Random pinning in a harmonic rectangular lattice: the zero-point energy

Atoms of mass 1 on the infinite rectangular lattice have one displacement x each. A site has 2 horizontal bonds and 2 vertical bonds. A bond costs ½K(x_i − x_j)², with K = 2 (horizontal) and 1 (vertical), and each site has a tether 4x². Independently, with probability 2/3, each tether is removed.
Bound the quantum ground-state energy per atom, e, with ħ = 1.

Bounds and ranges, including those in percent, are rounded outwards (lower ends down, upper ends up). Gaps and other percentages come from the printed bounds.

Let ξ = 1 or 0 be the factor on a tether's stiffness, so that ξ_k = ⟨ξᵏ⟩ = 1/3 for every k ≥ 1. With D the force-constant matrix in mass-weighted coordinates, e = ½ tr √D per atom. This is 1.858493 to 1.858494 if every ξ = 1, and 1.168107 to 1.168147 if every ξ = 0. It is jointly concave in the ξ's and, as a trace norm, jointly convex in their square roots. By Jensen's inequality, the uniform crystal with ξ = 1/3 gives e ≤ 1.445, and that with ξ = 1/9 = ⟨√ξ⟩² gives e ≥ 1.271. Raising one ξ lowers D^(−1/2), and with it the slope of e in any other, so e is also concave in the probability. Two pure domains thus give e ≥ 1/3 × 1.858493 + 2/3 × 1.168107 ≥ 1.398.

At most μ₀ = 1 mode per atom can have ω > 0. The moments μ_k = tr Dᵏ per atom are sums over closed walks on the atoms. Staying has the weight (6 + 8ξ)/m, and stepping along a bond −K/m. Using one tether j times brings a factor ξ_j:
μ₁ = 6 + 8ξ₁ = 26/3
μ₂ = 46 + 96ξ₁ + 64ξ₂ = 298/3
μ₃ = 396 + 1104ξ₁ + 1152ξ₂ + 512ξ₃ = 3956/3
μ₄ = 3654 + 12672ξ₁ + 16384ξ₂ + 1280ξ₁² + 12288ξ₃ + 4096ξ₄ = 170486/9

Now 2e sums ω over the modes, and μ_k sums ω²ᵏ. By Hölder's inequality, e ≤ ½√(μ₀μ₁) ≤ 1.4720 and e ≥ ½√(μ₁³/μ₂) ≥ 1.2799. Polynomials that are nonnegative for ω ≥ 0 and have no odd power beyond ω, summed over the modes, do better:
(ω − 2)²(ω − 4)²(ω² + 12ω + 44) = ω⁶ − 48ω⁴ + 1200ω² − 3456ω + 2816 ≥ 0, so 6912e ≤ 2816μ₀ + 1200μ₁ − 48μ₂ + μ₃, or e ≤ 1.4131.
ω(ω − 3)²(ω − 4)²(61ω³ + 854ω² + 4309ω + 8232) = 61ω⁸ − 3194ω⁶ + 64621ω⁴ − 762480ω² + 1185408ω ≥ 0, so 2370816e ≥ 762480μ₁ − 64621μ₂ + 3194μ₃ − 61μ₄, or e ≥ 1.3689.

Such polynomials with n double roots need the moments up to μ_2n, and the best roots are Gauss nodes. The moments are exact, from an expansion in the fluctuations of ξ with the listed number of terms.
n | μ_2n/μ_(2n−1) | terms | e ≥ | e ≤ | gap/upper bound | seconds from n − 1 to n
2 | 14.4 | 22 | 1.380 | 1.412 | 2.3% | 0.002
3 | 15.5 | 70 | 1.3966 | 1.4064 | 0.70% | 0.002
4 | 16.0 | 210 | 1.4017 | 1.4053 | 0.26% | 0.003
5 | 16.3 | 610 | 1.40356 | 1.40489 | 0.095% | 0.004
6 | 16.6 | 1732 | 1.40425 | 1.40480 | 0.039% | 0.009
8 | 16.9 | 13370 | 1.404645 | 1.404751 | 0.0075% | 0.08
10 | 17.2 | 99682 | 1.404721 | 1.404745 | 0.0017% | 0.5
12 | 17.4 | 727857 | 1.404738 | 1.404744 | 0.00043% | 5
In all, 1.404738 ≤ e ≤ 1.404744.

The random mixture lies 0.463% to 0.466% above two pure domains. At other probabilities, with n = 12:
probability | μ₁ | μ₂ | e ≥ | e ≤ | excess over domains
0.1 | 13.2 | 190 | 1.791478 | 1.791479 | 0.112% to 0.114%
0.25 | 12 | 166 | 1.690348 | 1.690349 | 0.263% to 0.265%
0.5 | 10 | 126 | 1.519934 | 1.519936 | 0.437% to 0.439%
0.75 | 8 | 86 | 1.346532 | 1.346547 | 0.432% to 0.436%
0.9 | 6.8 | 62 | 1.240344 | 1.240444 | 0.25% to 0.27%